A Schur complement for two electrons on a graph of five sites and eight bonds

The bonds ⟨ij⟩ are 1–2, 1–3, 2–3, 2–4, 2–5, 3–4, 3–5, 4–5. An up and a down electron hop with amplitude −t, and have energy U on the same site and V on bonded sites. Enclose the lowest eigenvalue E₀ for
  (a) t = 3 on 4–5, 2 on 1–2, 1–3 and 1 elsewhere; U = 4; V = −4
  (b) t = 3; U = −8; V = −4
  (c) t = 1 on 1–2, 1–3, 2–3 and 2 elsewhere; U = 12; V = 2

Bounds, including intermediate ones, are rounded outwards (lower ones down, upper ones up). Percentages come from the rounded numbers as printed.

(a) Let ψ depend on the particles' sites, in the order named. No off-diagonal element is positive, so by Perron–Frobenius some ground state is nonnegative and has every symmetry. Up to the site permutations (2 3) and (4 5), and exchanging the electrons, the amplitudes (with their weights) are ψ₁ on [1,1] (1), ψ₂ on [1,2] (4), ψ₃ on [1,4] (4), ψ₄ on [2,2] (2), ψ₅ on [2,3] (2), ψ₆ on [2,4] (8), ψ₇ on [4,4] (2), ψ₈ on [4,5] (2). The weight w counts the configurations that share an amplitude. H is symmetric for the squared norm Σ wψ², and ⟨H⟩ = Σ wψ(Hψ)/Σ wψ². On the amplitudes, H acts as
  (Hψ)₁ = 4ψ₁ − 8ψ₂
  (Hψ)₂ = −2ψ₁ − 5ψ₂ − 2ψ₃ − 2ψ₄ − 2ψ₅
  (Hψ)₃ = −2ψ₂ − 3ψ₃ − 4ψ₆
  (Hψ)₄ = −4ψ₂ + 4ψ₄ − 2ψ₅ − 4ψ₆
  (Hψ)₅ = −4ψ₂ − 2ψ₄ − 4ψ₅ − 4ψ₆
  (Hψ)₆ = −2ψ₃ − ψ₄ − ψ₅ − 8ψ₆ − ψ₇ − ψ₈
  (Hψ)₇ = −4ψ₆ + 4ψ₇ − 6ψ₈
  (Hψ)₈ = −4ψ₆ − 6ψ₇ − 4ψ₈

Single out ψ₆, which has the lowest diagonal entry. Call its index a, and write Hₐₖ for the coefficient of ψₖ in (Hψ)ₐ. The block Q of the other amplitudes has no positive off-diagonal element. So for any positive vector u, it exceeds the diagonal matrix of the ratios dₖ = (Qu)ₖ/uₖ by a sum of squares. Eliminating those amplitudes then proves H ≥ E, if E is below every dₖ and Σₖ HₐₖHₖₐ/(dₖ − E) ≤ Hₐₐ − E. With u = (5, 9, 8, 7, 12, 7, 11) the ratios are −52/5, −109/9, −21/4, −32/7, −49/6, −38/7, −86/11, and E = −12.19 passes:
  8/(−21/4 + 12.19) + 4/(−32/7 + 12.19) + 4/(−49/6 + 12.19) + 4/(−38/7 + 12.19) + 4/(−86/11 + 12.19) ≤ 4.1786 ≤ −8 + 12.19 = 4.19.

For an upper bound, ψ = (3, 6, 5, 5, 9, 9, 5, 8) has Hψ = (−36, −74, −63, −58, −106, −109, −64, −98) and ⟨H⟩ = (−108 − 1776 − 1260 − 580 − 1908 − 7848 − 640 − 1568)/(9 + 144 + 100 + 50 + 162 + 648 + 50 + 128) ≤ −12.1518. Second-order perturbation theory, Hₐₐ − Σₖ HₐₖHₖₐ/(Hₖₖ − Hₐₐ), gives −8 − 8/5 − 1/3 − 1 − 1/3 − 1 ≈ −12.267, provably too low.

Hence −12.19 ≤ E₀ ≤ −12.1518, a gap of 0.47% of the trial energy's depth below the best unsymmetrized configuration (at −4). Numerically (uncertified) E₀ ≈ −12.1590, so the lower bound has 81% of the slack.

(b) Now
  (Hψ)₁ = −8ψ₁ − 12ψ₂
  (Hψ)₂ = −3ψ₁ − 7ψ₂ − 6ψ₃ − 3ψ₄ − 3ψ₅
  (Hψ)₃ = −6ψ₂ − 3ψ₃ − 6ψ₆
  (Hψ)₄ = −6ψ₂ − 8ψ₄ − 6ψ₅ − 12ψ₆
  (Hψ)₅ = −6ψ₂ − 6ψ₄ − 4ψ₅ − 12ψ₆
  (Hψ)₆ = −3ψ₃ − 3ψ₄ − 3ψ₅ − 10ψ₆ − 3ψ₇ − 3ψ₈
  (Hψ)₇ = −12ψ₆ − 8ψ₇ − 6ψ₈
  (Hψ)₈ = −12ψ₆ − 6ψ₇ − 4ψ₈

Single out ψ₆. With u = (1, …, 1) the ratios are −20, −22, −9, −20, −16, −14, −10, and E = −26.04 passes:
  18/(−9 + 26.04) + 36/(−20 + 26.04) + 36/(−16 + 26.04) + 36/(−14 + 26.04) + 36/(−10 + 26.04) ≤ 15.8367 ≤ −10 + 26.04 = 16.04.

With u = (5, 6, 4, 12, 10, 8, 7) the ratios are −112/5, −49/2, −12, −16, −74/5, −53/4, −76/7, and E = −24.8 passes:
  18/(−12 + 24.8) + 36/(−16 + 24.8) + 36/(−74/5 + 24.8) + 36/(−53/4 + 24.8) + 36/(−76/7 + 24.8) ≤ 14.7961 ≤ −10 + 24.8 = 14.8.

For an upper bound, ψ = (3, 4, 3, 8, 7, 6, 6, 5) has Hψ = (−72, −100, −69, −202, −172, −147, −150, −128) and ⟨H⟩ = (−216 − 1600 − 828 − 3232 − 2408 − 7056 − 1800 − 1280)/(9 + 64 + 36 + 128 + 98 + 288 + 72 + 50) = −3684/149 ≤ −24.7248. Second-order perturbation theory gives −10 − 18/7 − 18 − 6 − 18 − 6 ≈ −60.571, provably too low.

Hence −24.8 ≤ E₀ ≤ −24.7248, a gap of 0.45% of the trial energy's depth below the best unsymmetrized configuration (at −8). Numerically E₀ ≈ −24.7385, so the lower bound has 82% of the slack.

(c) Now
  (Hψ)₁ = 12ψ₁ − 4ψ₂
  (Hψ)₂ = −ψ₁ + ψ₂ − 4ψ₃ − ψ₄ − ψ₅
  (Hψ)₃ = −4ψ₂ − 2ψ₃ − 2ψ₆
  (Hψ)₄ = −2ψ₂ + 12ψ₄ − 2ψ₅ − 8ψ₆
  (Hψ)₅ = −2ψ₂ − 2ψ₄ + 2ψ₅ − 8ψ₆
  (Hψ)₆ = −ψ₃ − 2ψ₄ − 2ψ₅ − ψ₆ − 2ψ₇ − 2ψ₈
  (Hψ)₇ = −8ψ₆ + 12ψ₇ − 4ψ₈
  (Hψ)₈ = −8ψ₆ − 4ψ₇ + 2ψ₈

Single out ψ₃. With u = (1, 5, 6, 11, 11, 7, 12) the ratios are −8, −13/5, −8, −8, −83/11, −52/7, −23/3, and E = −8.16 passes:
  16/(−13/5 + 8.16) + 2/(−83/11 + 8.16) ≤ 6.1322 ≤ −2 + 8.16 = 6.16.

For an upper bound, ψ = (1, 5, 7, 6, 11, 11, 7, 12) has Hψ = (−8, −41, −56, −48, −88, −90, −52, −92) and ⟨H⟩ = (−8 − 820 − 1568 − 576 − 1936 − 7920 − 728 − 2208)/(1 + 100 + 196 + 72 + 242 + 968 + 98 + 288) ≤ −8.0223. Second-order perturbation theory gives −2 − 16/3 − 2 ≈ −9.333, provably too low.

Hence −8.16 ≤ E₀ ≤ −8.0223, a gap of 1.7% of the trial energy's depth below the best unsymmetrized configuration (at 0). Numerically E₀ ≈ −8.0264, so the lower bound has 97% of the slack.